How much frustration a ferromagnet on the frustrated bilayer honeycomb lattice survives, J = (J₁, −1, −1)

Spins 1/2 sit on the infinite frustrated bilayer honeycomb lattice. Its 2D cell has four sites (A1 to A4), and A4(−1,0) is A4 shifted by (−1,0) cells. Each cell's 14 bonds form three symmetry classes:
class 1, J₁ > 0: A1–A4, A1–A4(−1,0), A1–A4(0,−1), A2–A3, A2–A3(1,0), A2–A3(0,1) (in a layer, making separate nets)
class 2, J₂ = −1: A1–A3, A2–A4 (rungs, making dimers)
class 3, J₃ = −1: A1–A2, A1–A2(−1,0), A1–A2(0,−1), A3–A4, A3–A4(−1,0), A3–A4(0,−1) (diagonals between the layers, making separate nets)
H = Σ J Sᵢ·Sⱼ counts each bond once, with ħ = 1. Bound J₁*, the largest J₁ at which the fully polarized state is a ground state.

Bounds, including the single magnon's threshold, are rounded outwards (lower ones down, upper ones up), and a tiny safety margin can shift even round values. Gaps and percentages come from the printed bounds, but the figure after “at least” is the exact difference, rounded down.

Let p₁, p₂, p₃ average the singlet projector Π = 1/4 − S·S by class. A cell's energy exceeds the polarized state's by −6J₁p₁ + 2p₂ + 6p₃. Three spins obey aΠ₁₂ + bΠ₂₃ ≥ Π₁₃/(1/a + 1/b) for a, b > 0, like conductances in series. The path A1–A3–A4 spans a class-1 bond. Sharing each ferromagnetic coupling among that path's symmetry copies gives 1/3 to its one class-2 bond and 1 to its one class-3 bond. So J₁* ≥ 1/(3 + 1) = 1/4.

To test a magnon, tilt the spins by small angles proportional to u = 0, 0, 1, 1 on A1, A2, A3, A4 in every cell. A bond's Π is then proportional to (Δu)², and by class Σ(Δu)² is 6 × 1² = 6, 2 × 1² = 2 and 0. So J₁* ≤ 2/6 = 1/3 < 0.334.

Each of these optimized states lies below the polarized one for J₁ over its entry, by interval arithmetic.
state | J₁* ≤
four unentangled spins, repeated by (1,0) (0,1), with p₁ = 0.50 | 0.334
one 16-site cluster, repeated by (2,0) (0,2), with p₁ = 0.51 | 0.292
one 12-site cluster joined by three 4-site gates, repeated by (1,1) (1,−2), with p₁ = 0.53 | 0.293
A search for compact bound states of two, three or four magnons found none that beats one magnon.

Spread the coefficients of −6J₁p₁ + 2p₂ + 6p₃ over a cluster to make an operator W, perhaps with added terms whose weights cancel over equivalent places. If W ≥ 0, then summing its symmetry copies shows that no state lies below the polarized one, so J₁* ≥ J₁. Here are six of 44 clusters tried with tuned weights, each the best trade-off of bound and simplicity in its size range, except III, picked as a weaker contrast:
I, A1 with two of its seven neighbours: A1, A4, A3
II, A1 with five of its seven neighbours and two further sites: A1, A3, A4(−1,0), A4(0,−1), A2(−1,0), A2(0,−1), A1(1,−1), A1(−1,1)
III, a class-2 bond with its six neighbours: A1, A3, A2, A4, A2(−1,0), A2(0,−1), A4(−1,0), A4(0,−1)
IV, A1 with six of its seven neighbours and four further sites: A1, A4, A3, A4(−1,0), A4(0,−1), A2(−1,0), A2(0,−1), A1(1,−1), A1(−1,1), A3(1,−1), A3(−1,1)
V, a tetrahedron with its eight neighbours: A1, A2, A3, A4, A1(1,0), A1(0,1), A2(−1,0), A2(0,−1), A3(1,0), A3(0,1), A4(−1,0), A4(0,−1)
VI, A1 with its seven neighbours and six further sites: A1, A4, A3, A2, A4(−1,0), A4(0,−1), A2(−1,0), A2(0,−1), A1(−1,0), A1(0,−1), A3(−1,0), A3(0,−1), A4(−1,−1), A2(−1,−1)
The table has the best J₁ at which a search by Newton's method certified each, to 0.001, with the number of free weights in brackets.
cluster | sites | equal weights | tuned weights | added pair terms | added four-site terms | gap relative to 0.292 | seconds
I | 3 | 0.249 | none free | none free | not run | 15% | <0.1
II | 8 | 0.272 | 0.279 (5) | 0.279 (8) | 0.281 (40) | 3.8% | 0.6
III | 8 | 0.271 | 0.278 (1) | none free | none free | 4.8% | 0.4
IV | 11 | 0.274 | 0.282 (10) | 0.282 (20) | not run | 3.4% | 3
V | 12 | 0.273 | 0.283 (3) | 0.283 (5) | not run | 3.1% | 0.8
VI | 14 | 0.281 | 0.284 (10) | 0.284 (20) | not run | 2.7% | 9

At J₁ = 0.28, number the sites of IV from 1 to 11 and share out these weights evenly:
Π, class 1, total −1.68: 0 over 1–2; −0.6 over 1–4, 1–5; −0.5 over 3–6, 3–7; −0.28 over 4–9, 5–8; −0.3 over 6–11, 7–10
Π, class 2, total 2: 0.7 over 1–3; 1 over 4–6, 5–7; 0.3 over 8–10, 9–11
Π, class 3, total 6: 2.3 over 1–6, 1–7; 0.1 over 2–3; 1.6 over 3–4, 3–5; 1.6 over 4–11, 5–10; 0.4 over 6–9, 7–8
Interval Cholesky factorization proves W ≥ 0.0053 outside the polarized multiplet, where it vanishes, so J₁* ≥ 0.28. The table's 0.282 comes from a separate certificate at that J₁, with the weights tuned to seven decimals.

The best lower bound is the table's entry for VI with tuned weights, whose certificate isn't printed. So 0.284 ≤ J₁* ≤ 0.292. Cluster VI closes 81% of the distance from 0.25 to 0.292. The softest single magnon found would put the threshold at 0.334, which the state of one 16-site cluster proves too high by at least 0.041.